Casimir bounds for Cu₄Fe₂ as a ring of 5 with one edge capped

Sites 1, 2, 4, 6 are Cu²⁺ (s = 1/2); sites 3, 5 are Fe³⁺ (s = 5/2). H = Σ J Sᵢ·Sⱼ over 7 bonds (model values, cm⁻¹):
J = 20 on 1–5, 1–6, 2–3, 2–6, 3–4, 4–5
J = −20 on 1–2
Bound E₀, the lowest of its 576 energies, by splitting H into solvable pieces.

Bounds are rounded outwards (lower ones down, upper ones up). Gaps, the slack and its shares come from the printed numbers.

If H is a sum of pieces, E₀ is at least the sum of their lowest eigenvalues. S(A) sums the spins on the sites A, so S(A)² = Σ s(s+1) + 2Σ Sᵢ·Sⱼ. Two such spins of sizes a and b, coupled to c (written a ⊗ b → c), have S(A)·S(B) = [c(c+1) − a(a+1) − b(b+1)]/2. Images are under (1 2)(3 5).

Minimizing each bond, E₀ ≥ −20×(1/2)×(1/2) − 4×20×(1/2)×(5/2 + 1) − 2×20×(1/2)×(1/2 + 1) = −175. That would need S₁·S(5,6) = −1.75 − 0.75 = −2.5, below its minimum −2.

A star is a site with some of its neighbours. A linear program shares the couplings among stars:
  20 S₁·S(5,6) ≥ −20×(1/2)×(3 + 1) = −40; likewise S₂·S(3,6)
  20 S₄·S(3,5) ≥ −20×(1/2)×(5 + 1) = −60
  −20 S₁·S₂ ≥ −20×(1/2)×(1/2) = −5
So E₀ ≥ −2×40 − 60 − 5 = −145. Triangles such as S(1,2,6)² gain nothing.

Any state's mean energy bounds E₀ from above. A collinear state with 3, 5, 6 down satisfies every bond and gives −4×25 − 3×5 = −115. In a coupled state Sᵢ acts as gᵢS(A) (projection theorem), with g = 1 at first. Joining A to B adds the energy K times the product S(A)·S(B), where K = Σ J gᵢgⱼ over the bonds between them:
  Align S(1,4) to 1: g = 1/2.
  Align S(3,6) to 3: g = 1/6 for s = 1/2 and 5/6 for s = 5/2.
  S₂ with S(3,6), 1/2 ⊗ 3 → 5/2: product (8.75 − 0.75 − 12)/2 = −2, K = 20×(5/6) + 20×(1/6) = 20, energy −40; g scales by (0.75 − 2)/8.75 = −1/7 and 8/7.
  S(2,3,6) with S₅, 5/2 ⊗ 5/2 → 5: product (30 − 8.75 − 8.75)/2 = 6.25, K = 0, energy 0; g scales by 1/2 and 1/2.
  S(1,4) with S(2,3,5,6), 1 ⊗ 5 → 4: product (20 − 2 − 30)/2 = −6, K = −20×(−1/14)×(1/2) + 2×20×(1/2)×(1/2) + 20×(2/21)×(1/2) + 20×(10/21)×(1/2) = 115/7, energy −690/7.
So E₀ ≤ −40 − 690/7 = −970/7, with S = 4.

method | certified E₀ | relative gap to −142.24
7 bonds | ≥ −175.00 | 23%
+ 12 stars | ≥ −145.00 | 1.9%
+ 1 triangle | ≥ −145.00 | 1.9%
+ mixtures of S(A)², S(B)², S(A)·S(B) (<0.1 s) | ≥ −145.00 | 1.9%
SDP, ⟨O†O⟩ ≥ 0 for O linear in the spins (9 moments, <0.1 s) | ≥ −249.94 | 76%
SDP, O quadratic (45 moments, <0.1 s) | ≥ −142.36 | 0.084%
collinear | ≤ −115.00 | 19%
coupled | ≤ −138.57 | 2.6%
diagonalization (blocks ≤ 16, <0.1 s) | −142.25 to −142.24 | 0

Uncertified ⟨Sᵢ·Sⱼ⟩, averaged over images, in the ground state (coupled state in brackets): 0.20 (0.21) on 1–2, −1.64 (−1.58) on 1–5, −0.33 (−0.31) on 1–6, −1.48 (−1.46) on 3–4. The last split's slack, −142.24 + 145 = 2.76, divides among its pieces by how far their means in that state (from unrounded correlations) exceed their minima:
piece | mean | minimum | share with images
−20 S₁·S₂ | −3.92 | −5 | 39%
20 S₁·S(5,6) | −39.47 | −40 | 38%
20 S₄·S(3,5) | −59.39 | −60 | 22%
Rounding makes the shares total 99%.

Diagonalization finds S = 4 for the ground state. It puts other total spins, led by 3, above −128.10, so at least 14.14 cm⁻¹ higher.